Freezing one spin at a time: a lower bound for a C₁₁H₁₁ anion with one hexagon in the Hubbard model

The neutral parent is C₁₁H₁₁, with the SMILES [CH2]C(=C)c1cccc(C=C)c1. Its 11 carbons, numbered in that order, have one π orbital each, and the 11 bonds are 1–2–3, 4–5–…–10, 2–4, 4–11 and 8–11. The Hamiltonian is H = −t Σ hᵢⱼ + U Σ nᵢ↑nᵢ↓, where hᵢⱼ = Σσ (c†ᵢσ cⱼσ + h.c.) hops along a bond. Here t = 1 and U = 1, so energies are in units of t.

We bound E₀, the lowest energy of this finite lattice model with 12 π electrons, from below using only 11×11 matrices.

Bounds are rounded outwards (lower ones down, upper ones up), unless marked “about”. Gaps and percentages come from the printed numbers.

The Hückel levels are ±2.259, ±1.750, ±1.305, ±0.841, ±0.652 and 0, so 12 free electrons close a shell below a gap of 0.652. Minimizing the one-body part and the interaction separately gives about −12.61. From above, the best determinant found gives −10.2487 and a Lanczos vector of spin 0 over 213,444 determinants gives E₀ ≤ −10.4430, a correlation energy of 0.1943.

Every multiplet has a state with six electrons of each spin. Write H = H↑ + H↓, where H↑ has the up spins' one-body terms and half of the interaction. The down electrons don't move in H↑ (a Falicov–Kimball model), so its minimum is found by freezing them on six atoms, raising those by 0.5, and filling the lowest six levels. H↓ has the same minimum. There are 462 patterns, in 336 symmetry classes, and all were bounded in interval arithmetic in 0.03 s. These are the lowest eight and the highest two. A bond is cut if just one of its ends holds a frozen electron.

frozen on | equivalent patterns | bonds cut | moving electrons there | energy ≥
{2, 5, 7, 8, 9, 11} | 1 | 8 | 2.56 | −5.4190
{2, 4, 5, 7, 9, 11} | 1 | 8 | 2.56 | −5.4184
{2, 5, 6, 7, 9, 11} | 1 | 9 | 2.56 | −5.4181
{2, 5, 7, 8, 10, 11} | 1 | 9 | 2.60 | −5.4073
{2, 4, 6, 8, 10, 11} | 1 | 8 | 2.60 | −5.4071
{2, 4, 5, 6, 8, 10} | 1 | 8 | 2.60 | −5.4071
{2, 4, 6, 7, 8, 10} | 1 | 8 | 2.61 | −5.4051
{2, 5, 7, 9, 10, 11} | 1 | 10 | 2.61 | −5.4044
{1, 2, 3, 9, 10, 11} | 1 | 4 | 3.36 | −5.0904
{1, 2, 3, 5, 9, 10} | 1 | 4 | 3.37 | −5.0900

With {2, 5, 7, 8, 9, 11} frozen, the filled levels are −1.959, −1.419, −1.047, −0.626, −0.368 and 0, and the next is 0.982. Before rounding, the filled levels add up to the table's first energy, so E₀ ≥ 2×(−5.4190) = −10.8380. That closes 82% of the distance from −12.61 to the upper bound and leaves 203% of the correlation energy.

Nothing yet makes the frozen and the moving electrons share one density, as the two spins do at Sᶻ = 0 in any multiplet. Adding Σ wᵢ(nᵢ↑ − nᵢ↓) to H↑ and subtracting it from H↓ leaves H unchanged, and keeps the halves mirror images. A moving electron now pays wᵢ and a frozen one −wᵢ. The table gives mean densities per spin and atom for the pattern above, each rounded on its own, and tuned values of w, with w₁ = 0.

equivalent atoms | frozen | moving | trial state | w
1, 3 | 0 | 0.80 | 0.72 | 0
2 | 1 | 0.42 | 0.54 | −0.12
4 | 0 | 0.59 | 0.50 | −0.12
5 | 1 | 0.40 | 0.51 | −0.11
6 | 0 | 0.60 | 0.50 | −0.11
7 | 1 | 0.41 | 0.50 | −0.11
8 | 1 | 0.51 | 0.50 | −0.11
9 | 1 | 0.40 | 0.50 | −0.11
10 | 0 | 0.64 | 0.50 | −0.11
11 | 1 | 0.41 | 0.51 | −0.11

lowest patterns now | bonds cut | filled levels' sum ≥ | Σw over the pattern | energy ≥
{1, 2, 5, 7, 9, 11} | 10 | −5.8232 | −0.56 | −5.2632
{1, 3, 4, 6, 8, 10} | 11 | −5.7125 | −0.45 | −5.2625
{1, 5, 7, 8, 9, 11} | 6 | −5.8119 | −0.55 | −5.2619
{1, 5, 6, 7, 9, 11} | 7 | −5.8110 | −0.55 | −5.2610
{1, 2, 4, 6, 8, 10} | 9 | −5.8287 | −0.57 | −5.2587
{1, 4, 6, 8, 9, 10} | 8 | −5.8185 | −0.56 | −5.2585

So E₀ ≥ 2×(−5.2632) = −10.5264, and the gap shrinks by 79%, to 43% of the correlation energy. For other U and electron numbers N the same steps give:

U | N | a lowest pattern at w = 0 | bonds cut | E₀ ≥ | with tuned w | E₀ ≤ (determinant)
−4 | 12 | {1, 3, 4, 6, 8, 10} | 11 | −31.261 | −31.043 | −29.094
0.5 | 12 | {2, 5, 7, 8, 9, 11} | 8 | −12.171 | −12.001 | −11.928
2 | 12 | {2, 5, 7, 8, 9, 11} | 8 | −8.472 | −7.983 | −6.923
4 | 12 | {2, 5, 7, 8, 9, 11} | 8 | −4.617 | −4.038 | −1.919
8 | 12 | {2, 5, 7, 8, 9, 11} | 8 | 1.294 | 1.877 | 4.257
16 | 12 | {2, 5, 7, 8, 9, 11} | 8 | 10.745 | 11.152 | 13.263
1 | 10 | {1, 3, 4, 6, 10} | 8 | −11.838 | −11.527 | −11.248
1 | 14 | {2, 4, 5, 6, 7, 8, 11} | 3 | −8.473 | −8.050 | −7.754